A relativistic kinetic energy with a cubic potential in three dimensions

(a) A particle in three dimensions has H = √(p² + M²) + V with M = 0 and V = r³ + 4r² + r/4 (ħ = c = 1). Enclose its lowest energy E₀.
(b) As in (a), with V = r³ + 4r² + 4r.
(c) As in (a), with V = r³ + 4r² + 9r.

Bounds are rounded outwards (lower ones down, upper ones up), and Kato's constant is rounded down. Gaps and percentages come from the rounded numbers as printed.

(a) As e^(−t|p|) preserves positivity, Barta's |p| ≥ (|p|φ)/φ holds for φ > 0. On the Poisson kernel b(b² + r²)^(−2), and on its integral over b, |p| acts as −∂/∂b.

Kato's inequality has the constant 2/π > 5/8 here, so |p| ≥ (5/8)/r. With U = V + (5/8)/r,
  r(U − 9/4) = r⁴ + 4r³ + r²/4 − 9r/4 + 5/8 = r(r − 1/2)²(r + 5) + 5(r − 7/20)² + 1/80 ≥ 0
so E₀ ≥ 9/4 = 2.25.

φ = (4/25 + r²)^(−1) gives |p| ≥ (4/5)/(4/25 + r²). With U = V + (4/5)/(4/25 + r²),
  (25r² + 4)(U − 51/16) = 25r⁵ + 100r⁴ + 41r³/4 − 1019r²/16 + r + 29/4 = (r − 1/2)²(25r³ + 125r² + 129r + 20) + (225/16)(r − 2/5)² ≥ 0
so E₀ ≥ 51/16 > 3.18.

φ = (9/16 + r²)^(−2) gives |p| ≥ (9/4 − 4r²/3)/(9/16 + r²). With U = V + (9/4 − 4r²/3)/(9/16 + r²),
  (16r² + 9)(U − 57/16) = 16r⁵ + 64r⁴ + 13r³ − 127r²/3 + 9r/4 + 63/16 = r(r − 1/2)²(16r² + 80r + 89) + (80/3)(r − 3/8)² + 3/16 ≥ 0
so E₀ ≥ 57/16 > 3.56.

Upper bound. The state ψ = e^(−a²r²/2) has ⟨H⟩ = 2a/√π + 4/(√π·a³) + 6/a² + 1/(2√π·a). That is least near a = 2.40, and a = 5/2 gives E₀ ≤ 5/√π + 32/(125√π) + 24/25 + 1/(5√π) < 4.04.

So 3.56 ≤ E₀ ≤ 4.04, a gap of 12% of the height above M + min V (4.02). Numerically (uncertified) E₀ ≈ 4.022. On the same scale the lower bounds 2.25, 3.18 and 3.56 miss it by 44%, 21% and 11%, and the upper by 0.45%.

(b) Kato's inequality has the constant 2/π > 5/8 here, so |p| ≥ (5/8)/r. With U = V + (5/8)/r,
  r(U − 11/3) = r⁴ + 4r³ + 4r² − 11r/3 + 5/8 = (r² + 2r − 7/10)² + (7/5)(r − 13/42)² + 11/12600 ≥ 0
so E₀ ≥ 11/3 > 3.66.

φ = (1/9 + r²)^(−1) gives |p| ≥ (2/3)/(1/9 + r²). With U = V + (2/3)/(1/9 + r²),
  (9r² + 1)(U − 47/10) = 9r⁵ + 36r⁴ + 37r³ − 383r²/10 + 4r + 13/10 = (r − 2/5)²(9r³ + 1215r²/32 + 525r/8 + 65/8) + 837r⁴/160 + 31r³/100 ≥ 0
so E₀ ≥ 47/10 = 4.7.

φ = (81/256 + r²)^(−2) gives |p| ≥ (27/16 − 16r²/9)/(81/256 + r²). With U = V + (27/16 − 16r²/9)/(81/256 + r²),
  (256r² + 81)(U − 209/40) = 256r⁵ + 1024r⁴ + 1105r³ − 66092r²/45 + 324r + 351/40 = (r − 5/12)²(256r³ + 3712r²/3 + 6275r/3 + 6318/125) + 60653r²/6750 + 32221r/10800 ≥ 0
so E₀ ≥ 209/40 > 5.22.

Upper bound. The state ψ = e^(−a²r²/2) has ⟨H⟩ = 2a/√π + 4/(√π·a³) + 6/a² + 8/(√π·a). That is least near a = 2.90, and a = 3 gives E₀ ≤ 6/√π + 4/(27√π) + 2/3 + 8/(3√π) = 2/3 + 238/(27√π) < 5.64.

So 5.22 ≤ E₀ ≤ 5.64, a gap of 7.5% of the height above M + min V (5.61). Numerically (uncertified) E₀ ≈ 5.606. On the same scale the lower bounds 3.66, 4.70 and 5.22 miss it by 35%, 16% and 6.9%, and the upper by 0.61%.

(c) Kato's inequality has the constant 2/π > 5/8 here, so |p| ≥ (5/8)/r. With U = V + (5/8)/r,
  r(U − 5) = r⁴ + 4r³ + 9r² − 5r + 5/8 = (r² + 2r − 1/2)² + 6(r − 1/4)² ≥ 0
so E₀ ≥ 5.

φ = (1/16 + r²)^(−1) gives |p| ≥ (1/2)/(1/16 + r²). With U = V + (1/2)/(1/16 + r²),
  (16r² + 1)(U − 158/25) = 16r⁵ + 64r⁴ + 145r³ − 2428r²/25 + 9r + 42/25 = r(r − 1/3)²(16r² + 224r/3 + 193) + (5600/243)(r − 27/100)² + 1246r²/6075 ≥ 0
so E₀ ≥ 158/25 = 6.32.

φ = (289/1600 + r²)^(−2) gives |p| ≥ (51/40 − 40r²/17)/(289/1600 + r²). With U = V + (51/40 − 40r²/17)/(289/1600 + r²),
  (1600r² + 289)(U − 69/10) = 1600r⁵ + 6400r⁴ + 14689r³ − 232028r²/17 + 2601r + 459/10 = (r − 3/8)²(1600r³ + 7600r² + 20164r + 1632/5) + 26909r²/340 + 819r/80 ≥ 0
so E₀ ≥ 69/10 = 6.9.

Upper bound. The state ψ = e^(−a²r²/2) has ⟨H⟩ = 2a/√π + 4/(√π·a³) + 6/a² + 18/(√π·a). That is least near a = 3.53, and a = 4 gives E₀ ≤ 8/√π + 1/(16√π) + 3/8 + 9/(2√π) = 3/8 + 201/(16√π) < 7.47.

So 6.90 ≤ E₀ ≤ 7.47, a gap of 7.8% of the height above M + min V (7.34). Numerically (uncertified) E₀ ≈ 7.338. On the same scale the lower bounds 5.00, 6.32 and 6.90 miss it by 32%, 14% and 6.0%, and the upper by 1.8%.